Band minimum with anisotropic spin–orbit coupling, in an oblique lattice with plane group p2

A spin-½ particle in the infinite plane has H = p² + 0.8 p₁σy − 0.4 p₂σx + V, where p₁ and p₂ are the components of −i∇ along ∇x and across it (on the side of ∇y), and

V = 0.3 C₁ − 0.4 C₂ + 0.2 C₃
C₁ = cos x
C₂ = cos y
C₃ = cos(x + y)

The coordinates are the phases bᵢ·r of the cell's reciprocal basis, so ∇² = ∂x² + 0.5∂x∂y + 1.5∂y², with energies in units of ħ²b₁²/2m. Reciprocal vectors G = (h, j) have integer entries, and |G|² = h² + 0.5hj + 1.5j². Bound its least energy E₁ over all Bloch vectors. Γ is the point k = 0.

Bounds are rounded outwards (lower ones down, upper ones up), and squared distances are rounded up. Percentages come from the printed numbers.

Term by term, V ≥ v = −(0.3×1 + 0.4×1 + 0.2×1) = −0.9. First bound E₀, the least energy of p² + V, whose eigenfunction is positive and so fully symmetric.

function | t = p² | mean square
f₁ = 1 | 0 | 1
f₂ = cos x | 1 | 1/2
f₃ = cos y | 1.5 | 1/2
f₄ = cos(x − y) | 2 | 1/2
f₅ = cos(x + y) | 3 | 1/2
f₆ = cos 2y | 6 | 1/2
f₇ = cos(x + 2y) | 8 | 1/2

C₁f₁ = f₂
C₂f₁ = f₃
C₃f₁ = f₅
Vf₁ = 0.3 f₂ − 0.4 f₃ + 0.2 f₅
C₁f₃ = (1/2) f₄ + (1/2) f₅
C₂f₃ = (1/2) f₁ + (1/2) f₆
C₃f₃ = (1/2) f₂ + (1/2) f₇
Vf₃ = −0.2 f₁ + 0.1 f₂ + 0.15 f₄ + 0.15 f₅ − 0.2 f₆ + 0.1 f₇

Orthogonal to f₁ and f₃, p² + V ≥ t + v ≥ 1 − 0.9 = 0.1. So E = −0.225 is a lower bound if the Schur complement of p² + V − E on f₁ and f₃ is nonnegative. Each other function lowers that by at most the product of its couplings over t + v − E, which leaves [[a, b], [b, c]], with
a = 0.225 − 0.045/0.325 − 0.02/2.325 ≥ 0.0779
c = 0.8625 − 0.005/0.325 − 0.01125/1.325 − 0.01125/2.325 − 0.02/5.325 − 0.005/7.325 ≥ 0.8293
|b| = |−0.2 − 0.015/0.325 − 0.015/2.325| ≤ 0.2527
As a > 0 and ac ≥ b², E₀ ≥ −0.225. From above, f₁ + u f₃ has energy (−0.4 u + 0.75 u²)/(1 + 0.5 u²), and u = 0.26 gives E₀ ≤ −0.051. More functions give −0.1153 ≤ E₀ ≤ −0.1152.

Without V the least energy is min [p² − 0.8 |p|] = −0.16, so E₁ ≥ −1.060. Multiplying the minimizing spinor plane wave by that eigenfunction gives E₁ ≤ E₀ − 0.16 ≤ −0.275. Completing squares, H = (p₁ + 0.4σy)² + (p₂ − 0.2σx)² − 0.2 + V. A gauge field, even a matrix one, can't bring the kinetic energy below that of the spinor's modulus, so this diamagnetic inequality gives E₁ ≥ E₀ − 0.2 ≥ −0.316. Or give a share s of p² to the spin terms and the rest to V, and add the two parts' least energies. These rows include the best of s = 0.1, 0.2, …, 0.9:

s | spin part ≥ | lattice part ≥ | E₁ ≥
0.4 | −0.400 | −0.193 | −0.593
0.6 | −0.267 | −0.274 | −0.541
0.8 | −0.200 | −0.425 | −0.625

V's symmetries, with the spin turned to match, and time reversal leave 1/2 of the zone, a polygon with corners (3/23, −12/23), (−3/23, 12/23), (14/23, −10/23), (9/23, 10/23) and (9/23, −13/23). Keep 78 spinor waves, and use H ≥ p² − 0.8 |p| − 0.9 on the rest, with |p| ≥ |G| − max |k|, in a Schur complement at energy 0.6, to get a lower matrix. Cut the domain into cells, and let μ be the lower matrix's least eigenvalue at k, which is at most the lowest band there. For any point c, μ − |k − c|² is concave in k, so its least value at the corners bounds the whole cell. With rounded entries, eight triangles give E₁ ≥ −0.318:

corners | μ there | c | squared distance to c | least difference
(0, 0), (−3/23, 12/23), (9/23, 10/23) | −0.181, −0.119, −0.160 | (0.17, 0.22) | 0.121, 0.182, 0.142 | −0.302
(3/23, −12/23), (0, 0), (6/23, −1/23) | −0.119, −0.181, −0.263 | (0.22, −0.19) | 0.188, 0.082, 0.037 | −0.307
(3/23, −12/23), (14/23, −10/23), (6/23, −1/23) | −0.119, −0.160, −0.263 | (0.28, −0.21) | 0.192, 0.147, 0.041 | −0.311
(3/23, −12/23), (14/23, −10/23), (9/23, −13/23) | −0.119, −0.160, −0.160 | (0.41, −0.47) | 0.090, 0.045, 0.015 | −0.209
(6/23, −1/23), (0, 0), (9/23, 10/23) | −0.263, −0.181, −0.160 | (0.29, 0.14) | 0.055, 0.134, 0.156 | −0.318
(6/23, −1/23), (1/2, 0), (15/46, 9/46) | −0.263, −0.273, −0.259 | (0.37, 0.05) | 0.031, 0.018, 0.031 | −0.294
(6/23, −1/23), (14/23, −10/23), (1/2, 0) | −0.263, −0.160, −0.273 | (0.45, −0.13) | 0.039, 0.141, 0.032 | −0.305
(15/46, 9/46), (1/2, 0), (9/23, 10/23) | −0.259, −0.273, −0.160 | (0.47, 0.13) | 0.023, 0.025, 0.134 | −0.298

Ritz's value at about (0.397, 0.008), found by the bisection below, gives E₁ ≤ −0.280365. The slack is the distance to the best upper bound, as a share of E₀ − E₁ ≈ 0.165. Now bisect the worst cell repeatedly, each half keeping its parent's bound if that is better. Here the corner values and distances aren't rounded.

method | E₁ ≥ | slack | time
diamagnetic | −0.316 | 22% | –
sharing, s = 0.6 | −0.541 | 158% | –
three triangles | −0.540 | 157% | 11 ms
eight triangles | −0.317 | 22% | 39 ms
30 triangles | −0.2823 | 1.2% | 0.2 s
120 triangles | −0.280367 | 0.0012% | 0.8 s

So −0.280367 ≤ E₁ ≤ −0.280365. At Γ the band is at least −0.181, so the minimum isn't there. The spin terms gain between 1.03 and 1.04 times what they do without V. At other couplings:

spin–orbit terms times | E₀ − E₁ | without V | a near-best k
0.5 | [0.041, 0.042] | 0.040 | (0.20, 0)
1 | [0.165, 0.166] | 0.160 | (0.40, 0.01)
1.5 | [0.369, 0.370] | 0.360 | (0.40, 0.01)